Ising model on the bcc lattice, with J₁ and J₄

The infinite bcc lattice consists of the integer points (x, y, z) with all three coordinates even or all odd, with metric R² = x² + y² + z². Each site has a spin σ = ±1, and H = Σ J σᵢσⱼ, counting each pair once, with couplings labelled by symmetry class.

class | R² | example | pairs per site
1 | 3 | (0,0,0) to (1,1,1) | 4
4 | 11 | (0,0,0) to (3,1,1) | 12

Bound the ground-state energy per site, E₀, for (J₁, J₄) = (−5, 3), (2, −1), (4, −1) and (−4, 1).

With spatial averages C = ⟨σᵢσⱼ⟩, the energy per site is E = 4J₁C₁ + 12J₄C₄. An inequality that holds in every state of a small cluster can be averaged over all the cluster's symmetry images. That makes it a linear constraint on these moments in any configuration, periodic or not. Below, a, b, c, … are the values on a cluster's sites, in order, and brackets give the classes of their pairs. Each step adds a constraint that the last optimum violates, and minimizes E again. The steps were picked from a wider search, with the final certificate known.

For (−5, 3), E = −20C₁ + 36C₄. Term by term, E ≥ −56 at the moments (C₁, C₄) = (1, −1).
On the tetrahedron a (0,0,0), b (−1,1,1), c (2,0,0), d (1,3,1) [ab in class 1; bc, cd, da in 4], one of a = b, b ≠ c, c ≠ d, d ≠ a must fail. Their failure rates obey (1 − C₁)/2 + 3(1 + C₄)/2 ≥ 1, or L₁ = 2 − C₁ + 3C₄ ≥ 0. It was −2 at the last optimum; now linear programming gives E ≥ −32 at (1, −1/3).
On the tetrahedron a (0,0,0), b (0,2,0), c (1,1,1), d (3,1,1) [ac, bc in 1; ab, cd in a further class 2, with R² = 4; ad, bd in 4], ⟨(a+b−c+d)²⟩ = 4 − 4C₁ + 4C₄, so L₂ = 1 − C₁ + C₄ ≥ 0. It was −1/3; now E ≥ −28 at (1/2, −1/2).
On a (1,1,−1), b (0,0,0), c (2,0,0), d (1,1,1), e (3,1,1), f (1,3,1), g (0,0,2) [ab, ac, bd, cd, ce, dg in 1; ad, bc, bg, de, df in 2; ae, af, cg, ef in a further class 3, with R² = 8; ag, be, bf, cf, eg, fg in 4], ⟨(b+c+e+2f+g−a−d)²⟩ = 10 − 8C₁ + 14C₄, so L₃ = 5 − 4C₁ + 7C₄ ≥ 0. It was −1/2; now E ≥ −128/5 at (1/5, −3/5).
On a (0,0,0), b (1,1,1), c (3,1,1), d (1,3,1), e (0,0,2) [ab, be in 1; ae, bc, bd in 2; cd in 3; ac, ad, ce, de in 4], ⟨(a−b+c+d+e)²⟩ = 5 − 4C₁ + 8C₄ − 2C₂ + 2C₃ ≥ 1, as the sum is odd, so 2 − 2C₁ + 4C₄ − C₂ + C₃ ≥ 0. On a (3,1,−1), b (0,0,0), c (2,0,0), d (0,2,0), e (3,1,1) [ac, ce in 1; ae, bc, bd in 2; cd in 3; ab, ad, be, de in 4], ⟨(a+b−c+d+e)²⟩ = 5 − 4C₁ + 8C₄ + 2C₂ − 2C₃ ≥ 1, so 2 − 2C₁ + 4C₄ + C₂ − C₃ ≥ 0. Adding these two cancels C₂ and C₃ and leaves 4 − 4C₁ + 8C₄ ≥ 0, or L₄ = 1 − C₁ + 2C₄ ≥ 0. It was −2/5; now E ≥ −20 at (1, 0).
On a cluster of 13 sites, optimized weights (not listed), checked on all 2¹³ states, give L₅ = 29 − 39C₁ + 51C₄ ≥ 0. It was −10; now E ≥ −500/27 at (7/27, −10/27).
The certificate is E + 500/27 = (128/9)L₄ + (4/27)L₅, in which no term is negative. From above, a search of periodic cells suggests σ = −1 only at (0,0,−2), (1,1,−1), (0,−2,0), (−2,0,0), (0,0,0), (−2,2,0), (1,−1,1), (−1,1,1), (3,3,1), (0,−2,2), (−2,0,2), (−2,2,2), (3,1,3), (−1,3,3), (1,3,3), (1,1,5), with periods (4,4,0), (4,0,4), (0,4,4) (32-site cell). Per cell 44 of 128 and 252 of 384 pairs are antiparallel, and the moments are (5/16, −5/16), so −500/27 ≤ E₀ ≤ −35/2. The gap, (128/9)·(1/16) + (4/27)·(7/8) = 55/54, comes from L₄ = 1/16 and L₅ = 7/8. The search did not close it.
Relative to the ordering energy (a uniformly random configuration’s energy minus this one’s), 35/2, the gap went 220%, 83%, 60%, 46%, 14%, 5.8%, and dropping one constraint widens it to 27% (L₄) or 14% (L₅). The simpler choice of σ = −1 only where x − z ≡ 0, 2 mod 8 (4-site cell) has moments (1/2, −1/6), so the certificate's nonzero terms are L₄ = 1/6 and L₅ = 1, and it lies (128/9)·(1/6) + (4/27)·1 = 68/27 above the lower bound.

For (2, −1), E = 8C₁ − 12C₄. With L₁ to L₅, E ≥ −20 at (−1, 1).
On the sites of L₂, ⟨(a+b+c−d)²⟩ = 4 + 4C₁ − 4C₄, so L₆ = 1 + C₁ − C₄ ≥ 0. It was −1; now E ≥ −12 at (0, 1).
On the sites of L₁, one of a ≠ b, b = c, c = d, d = a must fail. Their failure rates obey (1 + C₁)/2 + 3(1 − C₄)/2 ≥ 1, or L₇ = 2 + C₁ − 3C₄ ≥ 0. It was −1; now E ≥ −10 at (−1/2, 1/2).
On a (0,0,0), b (1,1,1), c (3,1,1), d (1,3,1), e (0,0,2) [ab, be in 1; ae, bc, bd in 2; cd in 3; ac, ad, ce, de in 4], ⟨(a+b−c−d+e)²⟩ = 5 + 4C₁ − 8C₄ − 2C₂ + 2C₃ ≥ 1, so 2 + 2C₁ − 4C₄ − C₂ + C₃ ≥ 0. On a (3,1,−1), b (0,0,0), c (2,0,0), d (0,2,0), e (3,1,1) [ac, ce in 1; ae, bc, bd in 2; cd in 3; ab, ad, be, de in 4], ⟨(a−b+c−d+e)²⟩ = 5 + 4C₁ − 8C₄ + 2C₂ − 2C₃ ≥ 1, so 2 + 2C₁ − 4C₄ + C₂ − C₃ ≥ 0. Adding these two cancels C₂ and C₃ and leaves 4 + 4C₁ − 8C₄ ≥ 0, or L₈ = 1 + C₁ − 2C₄ ≥ 0. It was −1/2; now E ≥ −8 at (−1, 0).
On a cluster of 13 sites, optimized weights (not listed), checked on all 2¹³ states, give L₉ = 58 + 75C₁ − 105C₄ ≥ 0. It was −17; now E ≥ −292/45 at (−11/45, 17/45).
The certificate is E + 292/45 = (4/3)L₈ + (4/45)L₉. Take σ = −1 only at (0,−2,0), (0,0,0), (2,0,0), (2,2,0), (−1,1,1), (−1,3,1), (1,3,1), (0,−2,2), (−2,0,2), (0,0,2), (2,2,2), (1,−1,3), (1,1,3), (3,1,3), (−1,3,3), (1,1,5), with periods (4,4,0), (4,0,4), (0,4,4) (32-site cell). Per cell 84 of 128 and 132 of 384 pairs are antiparallel, and the moments are (−5/16, 5/16), so −292/45 ≤ E₀ ≤ −25/4. The gap, (4/3)·(1/16) + (4/45)·(7/4) = 43/180, comes from L₈ = 1/16 and L₉ = 7/4. The search did not close it.
Relative to the ordering energy, 25/4, the gap went 220%, 92%, 60%, 28%, 3.8%, and dropping one constraint widens it to 8.8% (L₈) or 28% (L₉). The simpler choice of σ = −1 only where 3x − z ≡ 0, 2 mod 8 (4-site cell) has moments (−1/2, 1/6), so the certificate's nonzero terms are L₈ = 1/6 and L₉ = 3, and it lies (4/3)·(1/6) + (4/45)·3 = 22/45 above the lower bound.

For (4, −1), E = 16C₁ − 12C₄. With L₁ to L₉, E ≥ −492/35 at (−1, −17/105).
On the parallelogram a (2,0,0), b (−1,1,1), c (0,0,0), d (1,1,1) [bc, cd, da in 1; ab in 4], one of a = b, b ≠ c, c ≠ d, d ≠ a must fail. Their failure rates obey (1 − C₄)/2 + 3(1 + C₁)/2 ≥ 1, or L₁₀ = 2 + 3C₁ − C₄ ≥ 0. It was −88/105; now E ≥ −34/3 at (−19/30, 1/10).
On a (0,0,0), b (2,0,0), c (−1,1,1), d (1,1,1), e (1,3,1), f (0,0,2), add these lines, whose means follow the arrows:
  2(bd + df) + ac + ad + cf → 7C₁
  −(ae + bc + ef) → −3C₄
  af − de → 0, in class 2
  bf − ce → 0, in class 3
Over 2⁶ states the least sum is −4, so L₁₁ = 4 + 7C₁ − 3C₄ ≥ 0. It was −11/15; now E ≥ −868/85 at (−41/85, 53/255).
On a (1,1,−1), b (0,0,0), c (2,0,0), d (0,2,0), e (1,1,1) [ab, ac, ad, be, ce, de in 1; ae, bc, bd in 2; cd in 3], ⟨(a+b+c+d+e)²⟩ = 5 + 12C₁ + 6C₂ + 2C₃ ≥ 1, so 2 + 6C₁ + 3C₂ + C₃ ≥ 0. On a (−1,−1,−1), b (2,0,0), c (0,2,0), d (1,1,1), e (0,0,2) [bd, cd, de in 1; bc, be, ce in 3; ab, ac, ae in 4; ad in a further class 5, with R² = 12], ⟨(b+c+d+e−a)²⟩ = 5 + 6C₁ − 6C₄ + 6C₃ − 2C₅ ≥ 1, so 2 + 3C₁ − 3C₄ + 3C₃ − C₅ ≥ 0. On a (1,1,−1), b (2,0,0), c (0,2,0), d (−1,−1,1), e (0,0,2) [ab, ac, de in 1; bc, be, ce in 3; ae, bd, cd in 4; ad in 5], ⟨(a+b+c−d−e)²⟩ = 5 + 6C₁ − 6C₄ − 2C₃ − 2C₅ ≥ 1, so 2 + 3C₁ − 3C₄ − C₃ − C₅ ≥ 0. On a (1,1,−1), b (−2,0,0), c (0,0,0), d (1,−1,1), e (0,2,2) [ac, cd in 1; bc in 2; ad, ce in 3; ab, ae, bd, de in 4; be in 5], ⟨(a−b+c+d−e)²⟩ = 5 + 4C₁ − 8C₄ − 2C₂ + 2C₅ ≥ 1, so 2 + 2C₁ − 4C₄ − C₂ + C₅ ≥ 0. Adding these four with weights 2, 1, 5 and 6 cancels C₂, C₃ and C₅ and leaves 28 + 42C₁ − 42C₄ ≥ 0, or L₁₂ = 2 + 3C₁ − 3C₄ ≥ 0. It was −6/85; now E ≥ −10 at (−1/2, 1/6).
The certificate is E + 10 = L₁₁ + 3L₁₂. Take σ = −1 only where 3x − z ≡ 0, 2 mod 8 (4-site cell). Per cell 12 of 16 and 20 of 48 pairs are antiparallel, which matches the optimum, so E₀ = −10.
Relative to the ordering energy, 10, the gap went 41%, 13%, 2.1%, 0, and dropping one constraint reopens it to 6.7% (L₁₁) or 2.1% (L₁₂). For general couplings the multipliers are J₁ + 3J₄ on L₁₁ and −J₁ − 7J₄ on L₁₂. Varying J₄ alone, the proof holds for −4/3 ≤ J₄ ≤ −4/7. Above −4/7 the structure is beaten by σ = −1 only where x ≡ 0 mod 2 (2-site cell, B2 order), with moments (−1, −1).

For (−4, 1), E = −16C₁ + 12C₄. With L₁ to L₁₂, E ≥ −232/17 at (1, 10/51).
On the sites of L₁₀, one of a ≠ b, b = c, c = d, d = a must fail. Their failure rates obey (1 + C₄)/2 + 3(1 − C₁)/2 ≥ 1, or L₁₃ = 2 − 3C₁ + C₄ ≥ 0. It was −41/51; now E ≥ −638/57 at (73/114, −3/38).
On the sites of L₁₁, add:
  −(ac + ad + cf) − 2(bd + df) → −7C₁
  ae + bc + ef → 3C₄
  af − de → 0, in class 2
  bf − ce → 0, in class 3
Over 2⁶ states the least sum is −4, so L₁₄ = 4 − 7C₁ + 3C₄ ≥ 0. It was −41/57; now E ≥ −203/20 at (39/80, −47/240).
On a (1,1,−1), b (0,0,0), c (2,0,0), d (0,2,0), e (1,1,1) [ab, ac, ad, be, ce, de in 1; ae, bc, bd in 2; cd in 3], ⟨(b+c+d−a−e)²⟩ = 5 − 12C₁ + 6C₂ + 2C₃ ≥ 1, so 2 − 6C₁ + 3C₂ + C₃ ≥ 0. On a (−1,−1,−1), b (2,0,0), c (0,2,0), d (1,1,1), e (0,0,2) [bd, cd, de in 1; bc, be, ce in 3; ab, ac, ae in 4; ad in 5], ⟨(a+b+c−d+e)²⟩ = 5 − 6C₁ + 6C₄ + 6C₃ − 2C₅ ≥ 1, so 2 − 3C₁ + 3C₄ + 3C₃ − C₅ ≥ 0. On a (1,1,−1), b (2,0,0), c (0,2,0), d (−1,−1,1), e (0,0,2) [ab, ac, de in 1; bc, be, ce in 3; ae, bd, cd in 4; ad in 5], ⟨(b+c+d−a−e)²⟩ = 5 − 6C₁ + 6C₄ − 2C₃ − 2C₅ ≥ 1, so 2 − 3C₁ + 3C₄ − C₃ − C₅ ≥ 0. On a (1,1,−1), b (−2,0,0), c (0,0,0), d (1,−1,1), e (0,2,2) [ac, cd in 1; bc in 2; ad, ce in 3; ab, ae, bd, de in 4; be in 5], ⟨(a+b−c+d+e)²⟩ = 5 − 4C₁ + 8C₄ − 2C₂ + 2C₅ ≥ 1, so 2 − 2C₁ + 4C₄ − C₂ + C₅ ≥ 0. Adding these four with weights 2, 1, 5 and 6 cancels C₂, C₃ and C₅ and leaves 28 − 42C₁ + 42C₄ ≥ 0, or L₁₅ = 2 − 3C₁ + 3C₄ ≥ 0. It was −1/20; now E ≥ −10 at (1/2, −1/6).
The certificate is E + 10 = L₁₄ + 3L₁₅. Take σ = −1 only where x − z ≡ 0, 2 mod 8 (4-site cell). Per cell 4 of 16 and 28 of 48 pairs are antiparallel, which matches the optimum, so E₀ = −10.
Relative to the ordering energy, 10, the gap went 36%, 12%, 1.5%, 0, and dropping one constraint reopens it to 6.7% (L₁₄) or 1.5% (L₁₅). As C₁ = 1/2 − (1/4)L₁₄ + (1/4)L₁₅, any configuration within ε of E₀ has 1/2 − (1/4)ε ≤ C₁ ≤ 1/2 + (1/12)ε.

The searches whose results were kept took 2 s.